12 repelling beads joined by 11 springs into a tree

Classical beads a to l move in three dimensions. Each of the springs ab, bc, cd, de, dh, ef, fg, hi, hj, hk, hl has the energy r²/2, and each of the 66 pairs of beads adds 1/r, r being their distance. Springs can cross. Enclose the lowest energy E₀.

Bounds are rounded outwards (lower ones down, upper ones up), the best c down, and energies in other dimensions up. Unless stated otherwise, gaps come from the printed bounds.

For any w > 0, 1/r ≥ m(w) − wr²/2 with m = (3/2)w^(1/3), and equality at w = 1/r³. Giving each pair a weight w leaves Σ m(w) plus a quadratic form in the positions, with the matrix Ω = L − L(w), where L is the springs' graph Laplacian and L(w) that of the weights. So Ω ⪰ 0 proves E₀ ≥ Σ m(w).

Equal weights. The degrees are 1, 2, 2, 3, 2, 2, 1, 5, 1, 1, 1, 1, and det(λ − L) = λ(λ − 1)⁴(λ − 4)(λ³ − 5λ² + 6λ − 1)(λ³ − 9λ² + 18λ − 3). Its lowest nonzero root, 0.1831, must cover the eigenvalue 12w of L(w), so w = 0.01525 (rounded down) and E₀ ≥ 24.55.

Paths. There are 11, 17, 14, 13, 10, 1 pairs at graph distances D = 1, 2, 3, 4, 5, 6. Try w = c/D³. By Cauchy–Schwarz a pair's r² is at most D times the sum of r² along a shortest path, so it loads each spring there by c/D², shared equally among such paths. The loads, divided by c, are
dh: 1 + 6/4 + 10/9 + 10/16 + 8/25 = 4.5561
cd de: 1 + 3/4 + 8/9 + 8/16 + 6/25 + 1/36 = 3.4067
bc ef: 1 + 2/4 + 3/9 + 7/16 + 6/25 + 1/36 = 2.5386
hi hj hk hl: 1 + 4/4 + 2/9 + 2/16 + 2/25 = 2.4272
ab fg: 1 + 1/4 + 1/9 + 2/16 + 5/25 + 1/36 = 1.7139
Loads up to 1 keep Ω ⪰ 0, so c ≈ 0.2195. The unrounded c gives m ≈ 0.9048, 0.4524, 0.3016, 0.2262, 0.1810, 0.1508 and E₀ ≥ 26.76. Testing Ω directly allows c = 0.3417, for 31.02.

Free weights. E is convex in the Gram matrix of the beads, so its minimum in 11 dimensions is easy to find, and its unrounded distances give the best w, here rounded down.
pairs | D | r | w | m | r in 3D
ab fg | 1 | 1.165 | 0.631 | 1.2866 | 1.17
bc ef | 1 | 1.378 | 0.381 | 1.0874 | 1.38
cd de | 1 | 1.587 | 0.25 | 0.9449 | 1.59
dh | 1 | 1.950 | 0.134 | 0.7676 | 1.97
hi hj hk hl | 1 | 1.355 | 0.401 | 1.1061 | 1.34–1.37
ac eg | 2 | 2.544 | 0.0607 | 0.5895 | 2.55
bd df | 2 | 2.965 | 0.0383 | 0.5056 | 2.97
ce | 2 | 2.527 | 0.0619 | 0.5934 | 2.51
ch eh | 2 | 3.172 | 0.0313 | 0.4727 | 3.20
di dj dk dl | 2 | 2.804 | 0.0453 | 0.5347 | 2.62–3.01
ij ik il jk jl kl | 2 | 2.007 | 0.123 | 0.7460 | 1.78–2.61
ad dg | 3 | 4.130 | 0.0141 | 0.3624 | 4.13
be cf | 3 | 3.717 | 0.0194 | 0.4030 | 3.69
bh fh | 3 | 4.428 | 0.0115 | 0.3386 | 4.45
ci cj ck cl ei ej ek el | 3 | 3.901 | 0.0168 | 0.3842 | 3.72–4.44
ae cg | 4 | 4.802 | 0.00902 | 0.3122 | 4.77
ah gh | 4 | 5.535 | 0.00589 | 0.2709 | 5.56
bf | 4 | 4.716 | 0.00953 | 0.3180 | 4.67
bi bj bk bl fi fj fk fl | 4 | 5.071 | 0.00766 | 0.2957 | 4.79–5.76
af bg | 5 | 5.685 | 0.00544 | 0.2638 | 5.64
ai aj ak al gi gj gk gl | 5 | 6.129 | 0.00434 | 0.2447 | 5.77–6.89
ag | 6 | 6.566 | 0.00353 | 0.2284 | 6.51
Ω has the diagonal 0.253, 0.873, 1.119, 2.08, 1.119, 0.873, 0.253, 3.165, 0.127, 0.127, 0.127, 0.127, and exact elimination finds only the positive pivots 0.253, 0.335, 0.265, 0.423, 0.527, 0.390, 0.001, 0.05, 0.003, 0.003, 0.002. So E₀ ≥ 34.01. Weights of 14 digits (0.01 s) give 34.04, and with the best of 150 descents in 3D,
34.04 ≤ E₀ ≤ 34.21.

Relative to the upper bound, the gap is 28% with equal weights, 22% with paths, 9.3% with the best c and 0.50% with free weights. The relaxed optimum spans 5 dimensions (numerically), with Σx² = 49.9, 35.9, 2.01, 2.01, 2.01 along its principal axes. The trial has Σx² = 51.3, 37.6, 3.42. Of the gap, from unrounded values, under 0.1% is the quadratic form Ω, and the tangents lose over 99.9%, led by the rows of ij (66.8%), ci (11.5%) and bi (8.5%). The best energies found in 1D (42.99) and in 2D (34.64) obey the same bound.